Blume–Capel model on the kagome lattice, with J₁, J₂, J₃, J₃′, h and D

The infinite kagome lattice consists of the integer points (x, y) with x and y not both even, with metric R² = x² + xy + y². Each site has a spin S = 0 or ±1, and H = Σ J SᵢSⱼ + Σ D Sᵢ² − Σ h Sᵢ, counting each pair once, with couplings labelled by symmetry class.

class | R² | example | pairs per site
1 | 1 | (1,0) to (0,1) | 2
2 | 3 | (−1,0) to (0,1) | 2
3 | 4 | (0,1) to (2,1), a site at its midpoint | 2
3′ | 4 | (−1,0) to (1,0), no site at its midpoint | 1

Bound the ground-state energy per site, E₀, for (J₁, J₂, J₃, J₃′, h, D) = (3, −1, 1, 1, 16, 5), (6, 5, 1, 3, 47, 2) and (8, 2, 2, 1, 31, 1).

With spatial averages M = ⟨S⟩, Q = ⟨S²⟩ and C = ⟨SᵢSⱼ⟩, the energy per site is E = 2J₁C₁ + 2J₂C₂ + 2J₃C₃ + J₃′C₃′ − hM + DQ. An inequality that holds in every state of a small cluster can be averaged over all the cluster's symmetry images. That makes it a linear constraint on these moments in any configuration, periodic or not. Below, a, b, c, … are the values on a cluster's sites, in order, and brackets give the classes of their pairs. Each step adds a constraint that the last optimum violates, and minimizes E again. The steps were picked from a wider search, with the final certificate known.

For (3, −1, 1, 1, 16, 5), E = −16M + 5Q + 6C₁ − 2C₂ + 2C₃ + C₃′. Term by term, E ≥ −27 at the moments (M, Q, C₁, C₂, C₃, C₃′) = (1, 0, −1, 1, −1, −1).
On the site a (1,0), the integer N = a has ⟨N⟩ = M and ⟨N²⟩ = Q, so N(N−1) ≥ 0 gives L₁ = −M + Q ≥ 0. It was −1 at the last optimum; now linear programming gives E ≥ −22 at (1, 1, −1, 1, −1, −1).
On (1,0), (0,1) [in class 1], (a+b−1)(a+b−2) ≥ 0 gives L₂ = 1 − 3M + Q + C₁ ≥ 0. It was −2; now E ≥ −34/3 at (1/3, 1, −1, 1, −1, −1).
On the sites of L₂, (a+b)(a+b−1) ≥ 0 gives L₃ = −M + Q + C₁ ≥ 0. It was −1/3; now E ≥ −11 at (1/2, 1, −1/2, 1, −1, −1).
On (0,1), (2,1) [in class 3], (a+b−1)(a+b−2) ≥ 0 gives L₄ = 1 − 3M + Q + C₃ ≥ 0. It was −1/2; now E ≥ −10 at (1/2, 1, −1/2, 1, −1/2, −1).
On (−1,0), (1,0) [in class 3′], (a+b−1)(a+b−2) ≥ 0 gives L₅ = 1 − 3M + Q + C₃′ ≥ 0. It was −1/2; now E ≥ −19/2 at (1/2, 1, −1/2, 1, −1/2, −1/2).
On the sites of L₂, −a − b + ab ≥ −1 in all 3² states, so L₆ = 1 − 2M + C₁ ≥ 0. It was −1/2; now E ≥ −33/4 at (1/4, 3/4, −1/2, 1, −1, −1).
On (−1,0), (0,1) [in class 2], (b−a)(b−a−1) ≥ 0 gives L₇ = Q − C₂ ≥ 0. It was −1/4; now E ≥ −31/4 at (1/4, 3/4, −1/2, 3/4, −1, −1).
On the sites of L₅, −a − b + ab ≥ −1 in all 3² states, so L₈ = 1 − 2M + C₃′ ≥ 0. It was −1/2; now E ≥ −29/4 at (1/4, 3/4, −1/2, 3/4, −1, −1/2).
On the straight row a (0,1), b (1,1), c (2,1) [ab, bc in class 1; ac in 3], (a+b+c−1)(a+b+c−2) ≥ 0 gives L₉ = 2 − 9M + 3Q + 4C₁ + 2C₃ ≥ 0. It was −2; now E ≥ −17/3 at (2/3, 2/3, 1/3, 2/3, 1/3, 1/3).
The certificate is E + 17/3 = (1/6)L₁ + (1/3)L₄ + (8/3)L₆ + 2L₇ + L₈ + (5/6)L₉, in which no term is negative. From above, a search of periodic cells suggests S = 0 where x − y ≡ 0 mod 3; otherwise S = +1 (9-site √3×√3 cell). Per cell SᵢSⱼ sums to 6 over 18, 12 over 18, 6 over 18 and 3 over 9 pairs, which matches the optimum, so E₀ = −17/3.
Relative to the ordering energy (a uniformly random configuration’s energy minus this one’s), 10/3 + 17/3 = 9, the gap went 237%, 181%, 63%, 59%, 48%, 43%, 29%, 23%, 18%, 0, and dropping one constraint reopens it to 3.7% (L₄), 9.3% (L₆), 9.3% (L₇), 3.7% (L₈) or 18% (L₉). Dropping just L₁ costs nothing. For general couplings the multipliers are (10J₂ + h + 5D − 4J₁ − 16J₃ − 2J₃′)/6 on L₁, (2J₃ + h − 4J₁ − 2J₂ − 2J₃′ − D)/3 on L₄, (2h − 2J₁ − 4J₂ − 8J₃ − 4J₃′ − 2D)/3 on L₆, −2J₂ on L₇, J₃′ on L₈ and (4J₁ + 2J₂ + 4J₃ + 2J₃′ − h + D)/6 on L₉. Varying J₃ alone, the proof holds for 1/2 ≤ J₃ ≤ 17/16.

For (6, 5, 1, 3, 47, 2), E = −47M + 2Q + 12C₁ + 10C₂ + 2C₃ + 3C₃′. With L₁ to L₉, E ≥ −38 at (1, 1, 1, −1, 1, 1).
On the sites of L₇, −a − b + ab ≥ −1 in all 3² states, so L₁₀ = 1 − 2M + C₂ ≥ 0. It was −2; now E ≥ −24 at (0, 1, −1, −1, −1/2, −1).
On the regular hexagon a (0,−1), b (1,−1), c (−1,0), d (1,0), e (−1,1), f (0,1) [ab, ac, bd, ce, df, ef in 1; ad, ae, bc, bf, cf, de in 2; af, be, cd in 3′], N = a+b+c+d+e+f has ⟨N⟩ = 6M and ⟨N²⟩ = 6Q + 12C₁ + 12C₂ + 6C₃′, so (N−3)(N−4) ≥ 0 gives L₁₁ = 2 − 7M + Q + 2C₁ + 2C₂ + C₃′ ≥ 0. It was −2; now E ≥ −21 at (2/3, 1, 1/3, 1/3, 0, 1/3).
On the sites of L₄, −a − b + ab ≥ −1 in all 3² states, so L₁₂ = 1 − 2M + C₃ ≥ 0. It was −1/3; now E ≥ −61/3 at (2/3, 1, 1/3, 1/3, 1/3, 1/3).
The certificate is E + 61/3 = (22/3)L₆ + (2/3)L₈ + (16/3)L₁₀ + (7/3)L₁₁ + 2L₁₂ + (1/3)(1 − Q). Take S = −1 where 3x + y ≡ 1 mod 8; otherwise S = +1 (12-site cell). Per cell SᵢSⱼ sums to 8 over 24, 8 over 24, 8 over 24 and 4 over 12 pairs, which matches the optimum, so E₀ = −61/3.
Relative to the ordering energy, 4/3 + 61/3 = 65/3, the gap went 82%, 17%, 3.1%, 0, and dropping one constraint reopens it to 8.4% (L₆), 0.77% (L₈), 12% (L₁₀), 17% (L₁₁) or 3.1% (L₁₂). As C₃ = 1/3 − (4/3)L₆ − (2/3)L₈ − (4/3)L₁₀ + (2/3)L₁₁ + L₁₂ + (2/3)(1 − Q), any configuration within ε of E₀ has 1/3 − ε ≤ C₃ ≤ 1/3 + 2ε.

For (8, 2, 2, 1, 31, 1), E = −31M + Q + 16C₁ + 4C₂ + 4C₃ + C₃′. With L₁ to L₁₂, E ≥ −20 at (0, 1, −1, −1, −1/2, 1).
On a (1,0), b (0,1), c (1,1), d (2,1), e (1,2), add these lines, whose means follow the arrows:
  −3(a + b + d + e) − 6c → −18M
  2c² → 2Q
  2(ac + bc + cd + ce) + ab + de → 10C₁
  ad + be → 2C₂
  ae + bd → 2C₃
Over 3⁵ states the least sum is −6, so L₁₃ = 3 − 9M + Q + 5C₁ + C₂ + C₃ ≥ 0. It was −5/2; now E ≥ −14 at (0, 1, −1/2, −1/2, −1, −1).
On the sites of L₁₃, add:
  −2(a + b + c + d + e) → −10M
  ab + ac + bc + cd + ce + de → 6C₁
  ad + be → 2C₂
  ae + bd → 2C₃
Over 3⁵ states the least sum is −4, so L₁₄ = 2 − 5M + 3C₁ + C₂ + C₃ ≥ 0. It was −1; now E ≥ −88/7 at (4/7, 1, 1/7, 2/7, 1/7, 1/7).
On the regular hexagon a (0,−1), b (1,−1), c (−1,0), d (1,0), e (−1,1), f (0,1), add:
  −3(a + b + c + d + e + f) → −18M
  ab + ac + bd + ce + df + ef → 6C₁
  ad + ae + bc + bf + cf + de → 6C₂
  af + be + cd → 3C₃′
Over 3⁶ states the least sum is −7, so L₁₅ = 7 − 18M + 6C₁ + 6C₂ + 3C₃′ ≥ 0. It was −2/7; now E ≥ −113/9 at (5/9, 1, 1/9, 1/3, 1/9, 1/9).
The certificate is E + 113/9 = (8/3)L₆ + (5/6)L₈ + (1/3)L₁₂ + L₁₃ + (8/3)L₁₄ + (1/18)L₁₅. Take S = −1 at (3,0), (0,1), (1,3); otherwise S = +1, with periods (4,0), (0,4) (12-site 2×2 cell). Per cell SᵢSⱼ sums to 0 over 24, 12 over 24, 0 over 24 and 0 over 12 pairs, and the moments are (1/2, 1, 0, 1/2, 0, 0), so −113/9 ≤ E₀ ≤ −25/2. The gap, (1/18)·1 = 1/18, comes from L₁₅ = 1. The search did not close it.
Relative to the ordering energy, 2/3 + 25/2 = 79/6, the gap went 57%, 11%, 0.54%, 0.42%, and dropping one constraint widens it to 3.8% (L₈), 1.3% (L₁₂), 1.9% (L₁₃), 8.9% (L₁₄) or 0.54% (L₁₅). Dropping just L₆ costs nothing. The simpler choice of S = −1 where 2x + y ≡ 1 mod 4; otherwise S = +1 (6-site cell) has moments (1/3, 1, −1/3, 1/3, 1/3, −1/3), so the certificate's nonzero term is L₁₂ = 2/3, and it lies (1/3)·(2/3) = 2/9 above the lower bound.

The searches whose results were kept took 0.6 s.